The C5–C7 π bond order in 5-fluorouracil from energy bounds alone

5-Fluorouracil, C₄H₃FN₂O₂, has the SMILES O=c1[nH]cc(F)c(=O)[nH]1, whose order numbers its heavy atoms. It is held planar, with these (y, z) in Å: O1 (0.61, −2.61), C2 (0.32, −1.43), N3 (−0.99, −0.96), C4 (−1.33, 0.38), C5 (−0.37, 1.33), F6 (−0.69, 2.64), C7 (1.05, 0.99), O8 (1.98, 1.78), N9 (1.26, −0.40). Hydrogens lie on the outer bisectors, with N–H = 1.01 Å and C–H = 1.09 Å. Ĥ is the Coulomb Hamiltonian of 10 of its 12 valence π electrons (56 electrons in all are frozen) in 8 orbitals: π₂² π₃² π₄² π₅² π₆² of Hartree–Fock (RHF) in cc-pVDZ, and the 3 virtual π combinations closest to the STO-3G space. Its rounded integrals define a finite-basis problem, not the continuum one. Energies are in mEh, with totals counted from E(RHF) = −511.342 Eh. The Fock levels are π₂ −665 (25% on C2), π₃ −576 (32% on O8), π₄ −526 (26% each on N3 and O1), π₅ −441 (47% on N9), π₆ −367 (36% on C5), π₇ 163 (38% on C4), π₈ 233 (47% on C2) and π₉ 373 (27% on C7). Percentages are uncertified weights of orbitals on atoms and, below, of vectors in excitations i → a of the RHF determinant (only the largest are listed).

ψ is the lowest of 1176 ¹A′ states (in Cs), and A is the C5–C7 π bond order, ½(u†v + v†u) summed over spin, for their atomic p_x orbitals u and v. Operators are projected on these states. Atomic orbitals are the valence STO-3G functions, projected on all valence π orbitals, inactive ones included, and Löwdin-orthogonalized. Enclose ⟨A⟩ in ψ from the concavity of the lowest energy of Ĥ + λA, using a sharp floor under the second level and these trial states, found anew at each λ in fixed orbitals: configuration interaction truncated by excitation rank. Bounds are rounded outwards. Widths are taken from the printed bounds; other table entries, intermediate steps and diagnostics use unrounded values.

As exceptions, the worked example's bounds on ⟨A⟩, its δ, each λ* and ratios quoted in the text come from the printed numbers. The Ritz bound U is rounded up, and Temple's L down.

Shell by shell, RHF gives 0.13793 (frozen electrons) + 2×0.00607 (π₂) + 2×0.04413 (π₃) + 2×0.01671 (π₄) + 2×0.00031 (π₅) + 2×0.02421 (π₆) ≈ 0.3208. A's spectrum lies between A₋ = −0.84 and A₊ = 0.98. With ψ as a trial state, the lowest ¹A′ level of Ĥ + λ(A − 0.32) obeys E₀(λ) ≤ E₀(0) + λ(⟨A⟩ − 0.32). So ⟨A⟩ is enclosed by a Ritz bound U ≥ E₀(0) and Temple's L = E − σ²/(β − E) ≤ E₀(±λ), where E and σ are a trial state's mean energy and spread. β is the second level (at λ = 0, 78% π₆ → π₇) rounded down, and is proved by an untimed Cholesky factorization after lifting the lowest state. λ is in mEh.

CISDT (466 functions) has U = −60.4. At λ = 200, L = −81.02 − 69.287²/(255 + 81.02) ≈ −95.4, so ⟨A⟩ ≥ 0.32 + (−95.4 + 60.4)/200 ≈ 0.14. At λ = −200, L = −74.37 − 63.467²/(198 + 74.37) ≈ −89.2, so ⟨A⟩ ≤ 0.32 + (−60.4 + 89.2)/200 ≈ 0.47.
λ | E | σ | β | L | ⟨A⟩
−1000 | −366.8 | 112 | −225 | −454.6 | ≤ 0.72
−500 | −150.1 | 71.6 | 54 | −175.2 | ≤ 0.55
−200 | −74.4 | 63.5 | 198 | −89.2 | ≤ 0.47
−100 | −63.2 | 64.2 | 232 | −77.3 | ≤ 0.49
−50 | −60.8 | 64.9 | 243 | −74.7 | ≤ 0.61
0 | −60.4 | 65.8 | 252 | −74.3 | –
50 | −62.3 | 66.6 | 258 | −76.2 | ≥ 0.00
100 | −66.3 | 67.5 | 263 | −80.2 | ≥ 0.12
200 | −81.0 | 69.3 | 255 | −95.4 | ≥ 0.14
500 | −177.9 | 79.9 | 91 | −201.7 | ≥ 0.03
1000 | −503.9 | 139 | −298 | −598.4 | ≥ −0.22

Summed over excited states, the uncertified curvature −E₀″(0) is χ = 2×0.192²/315 (78% π₆ → π₇) + 2×0.0973²/351 (63% π₅ → π₇) + 2×0.137²/372 (71% π₆ → π₈) + 2×0.214²/431 (18% π₃ → π₇) + … ≈ 0.000875. If the uncertainty δ = U − L(0) = 13.9 and χ stayed constant, ±λ would give a width of 2δ/λ + χλ, which is least, 0.31, at λ* = √(27.8/0.000875) ≈ 180. Of the actual 0.33, rounding aside, about 55% comes from curvature, 38% from the errors of L and the rest from the error of U.

For each trial space, trying round λ in a range set by λ*, the excitation gap and A's spread, and with the width in units of 0.0171, the distance from RHF's 0.3208 to the uncertified true 0.3037:
trial | dimension | ms each | δ | λ* | best λ tried | lower | upper | width
RHF | 1 | <0.1 | 230 | 730 | ±200 | A₋ | A₊ | 110
CISD | 136 | 0.9 | 16 | 190 | ±200 | 0.11 | 0.50 | 23
CISDT | 466 | 11 | 14 | 180 | ±200 | 0.14 | 0.47 | 19
CISDTQ | 901 | 73 | 0.29 | 26 | ±20 | 0.280 | 0.327 | 2.7
CISDTQ5 | 1126 | 140 | 0.19 | 21 | ±20 | 0.285 | 0.323 | 2.2

From CISDT to CISDTQ5, δ shrinks 74-fold and the width 8.7-fold. Of the uncertified shift, −0.0171, changes of occupation (chiefly π₅ −0.028, π₆ −0.052, π₇ +0.067, π₈ +0.043 and π₉ +0.033) supply −0.0034. The other −0.0137 is off-diagonal, A_pq times the density matrix, with its largest terms from π₆–π₇ (2×0.152×(−0.0373) ≈ −0.011), π₃–π₇ (2×0.116×0.0348 ≈ 0.0081) and π₃–π₈ (2×0.0676×(−0.0330) ≈ −0.0045).